Effective mass along ∇x from the ground state's density, in a body-centred cubic lattice with space group Ia3̄d

In the infinite continuum, H = −∇² + (∇²√ρ)/√ρ has ground state √ρ, where

ρ = 1 − 0.4 C₁ − 0.25 C₂
C₁ = sin 2x cos y sin z + cyclic
C₂ = cos 4x + cos 4y + cos 4z

For small k along ∇x the lowest band is φ|k|². Bound φ = m/m*, which is also a mean-field condensate's superfluid fraction at this density. “+ cyclic” adds the two images, under x → y → z → x, of all the terms before it in its sum.

Bounds are rounded outwards (lower ones down, upper ones up). Percentages come from the printed numbers.

For periodic u, the state √ρ exp(iκ(x + u)) has energy κ²J, where J = ⟨ρ|∇(x + u)|²⟩ is a mean over the cell. The best u is exact to order κ², so φ = min J. Subdividing the cell proves 0.16 ≤ ρ ≤ 1.99, so φ ≥ 0.16. By Cauchy–Schwarz, any conserved current also gives a lower bound. A uniform one gives φ ≥ 1/⟨1/ρ⟩ ≥ 0.81, and straight streamlines (Leggett) the mean of each line's harmonic mean, φ ≥ 0.89. At fixed x, ρ averages to 1 − 0.25 cos 4x, so the best u(x) gives the harmonic mean of that, φ ≤ 0.969.

Any u has a residual r = ∇·ρ∇(x + u), and correcting it would lower J by exactly ⟨r (−∇·ρ∇)⁻¹ r⟩. Replacing ρ there by its extremes puts the minimum between J − R/0.16 and J − R/1.99, where R = ⟨r (−∇²)⁻¹ r⟩. These 20 waves are needed, with −∇²f = tf:

wave | t | mean square
f₁ = cos 2x cos y sin z | 6 | 1/8
f₂ = cos x sin 2y cos z − sin x sin y sin 2z | 6 | 1/4
f₃ = sin 4x | 16 | 1/2
f₄ = sin 2x cos 2y + sin 2x cos 2z | 8 | 1/2
f₅ = cos 3x sin 2y cos z + sin 3x sin y sin 2z | 14 | 1/4
f₆ = cos 2x cos 3y sin z − cos 2x cos y sin 3z | 14 | 1/4
f₇ = sin x sin 3y sin 2z + cos x sin 2y cos 3z | 14 | 1/4
f₈ = sin 4x cos 2y − sin 4x cos 2z | 20 | 1/2
f₉ = sin 2x cos 4y − sin 2x cos 4z | 20 | 1/2
f₁₀ = sin 3x sin 3y sin 2z − cos 3x sin 2y cos 3z | 22 | 1/4
f₁₁ = cos 2x cos 3y sin 3z | 22 | 1/8
f₁₂ = sin 4x cos 2y cos 2z | 24 | 1/8
f₁₃ = sin 2x cos 4y cos 2z + sin 2x cos 2y cos 4z | 24 | 1/4
f₁₄ = cos 5x sin 2y cos z − sin 5x sin y sin 2z | 30 | 1/4
f₁₅ = cos 2x cos 5y sin z + cos 2x cos y sin 5z | 30 | 1/4
f₁₆ = sin x sin 5y sin 2z − cos x sin 2y cos 5z | 30 | 1/4
f₁₇ = sin 4x cos 4y + sin 4x cos 4z | 32 | 1/2
f₁₈ = cos 6x cos y sin z | 38 | 1/8
f₁₉ = cos x sin 6y cos z − sin x sin y sin 6z | 38 | 1/4
f₂₀ = sin 8x | 64 | 1/2

∇x·∇C₁ = 2 f₁ + f₂ and ∇x·∇C₂ = −4 f₃. So u = 0 has r = −0.8 f₁ − 0.4 f₂ + f₃ and R = 0.8²×(1/8)/6 + 0.4²×(1/4)/6 + 1²×(1/2)/16 ≈ 0.05125, giving 0.679 ≤ φ ≤ 0.975, which gains nothing from below. Next vary u in f₁, f₂ and f₃.

−∇·(C₁∇f₁) = (3/8) f₂ + f₃ + (7/8) f₅ − (7/8) f₇ + (5/4) f₈ + (11/8) f₁₀ − (3/2) f₁₂
−∇·(C₂∇f₁) = −f₁ + f₆ + 5 f₁₅ + 7 f₁₈
−∇·(C₁∇f₂) = (3/4) f₁ − (3/8) f₂ + (1/2) f₄ + (7/8) f₅ − (7/4) f₆ + (7/8) f₇ − (5/4) f₉ + (11/8) f₁₀ − (11/4) f₁₁ − (3/2) f₁₃
−∇·(C₂∇f₂) = f₂ + f₅ + f₇ + 5 f₁₄ − 5 f₁₆ + 7 f₁₉
−∇·(C₁∇f₃) = 4 f₁ + 6 f₅ − 10 f₁₄ − 12 f₁₈
−∇·(C₂∇f₃) = 16 f₁₇ + 16 f₂₀

With coefficients c₁, c₂ and c₃, J = 1 + 0.2 c₁ + 0.2 c₂ − c₃ + 0.78125 c₁² − 0.075 c₁c₂ − 0.4 c₁c₃ + 1.475 c₂² + 8 c₃². Near its minimum, u = −0.12 f₁ − 0.07 f₂ + 0.06 f₃ has J ≈ 0.9515 and
r = 0.025 f₁ − 0.005 f₂ − 0.008 f₃ − 0.014 f₄ + 0.06 f₅ + 0.019 f₆ − 0.06 f₈ + 0.035 f₉ − 0.1045 f₁₀ + 0.077 f₁₁ + 0.072 f₁₂ + 0.042 f₁₃ − 0.3275 f₁₄ − 0.15 f₁₅ + 0.0875 f₁₆ + 0.24 f₁₇ − 0.498 f₁₈ − 0.1225 f₁₉ + 0.24 f₂₀.
Then R ≈ 0.00383 (its largest parts being 23% from f₁₇, 23% from f₁₄ and 21% from f₁₈), so 0.927 ≤ φ ≤ 0.950. The best u has the symmetry of ∇x·∇ρ, and all such waves up to a cutoff give:

symmetrized waves in u | J ≤ | φ ≥ | φ ≤ | width/(1 − φ) | time
8 with t ≤ 16 | 0.952 | 0.928 | 0.950 | 42% | 1 ms
19 with t ≤ 26 | 0.952 | 0.929 | 0.950 | 40% | 1 ms
45 with t ≤ 50 | 0.9481 | 0.9435 | 0.9477 | 7.9% | 1 ms
105 with t ≤ 86 | 0.94719 | 0.94656 | 0.94714 | 1.1% | 3 ms
233 with t ≤ 146 | 0.947076 | 0.946967 | 0.947068 | 0.19% | 5 ms
436 with t ≤ 224 | 0.947053 | 0.947038 | 0.947052 | 0.026% | 17 ms

So 1.055908 ≤ m*/m ≤ 1.055924. Second order in ρ − 1 gives 1 − 0.05125, which is provably too high, by about 3.2% of 1 − φ.

Changing the modulation gives:

ρ | second order | certified φ
1 − 0.2 C₁ − 0.125 C₂ | 0.9872 | [0.9873, 0.9874]
1 + 0.2 C₁ + 0.125 C₂ | 0.9872 | [0.9864, 0.9865]
1 − 0.25 C₂ | 0.9688 | [0.9670, 0.9671]
1 − 0.4 C₁ | 0.9800 | [0.9787, 0.9788]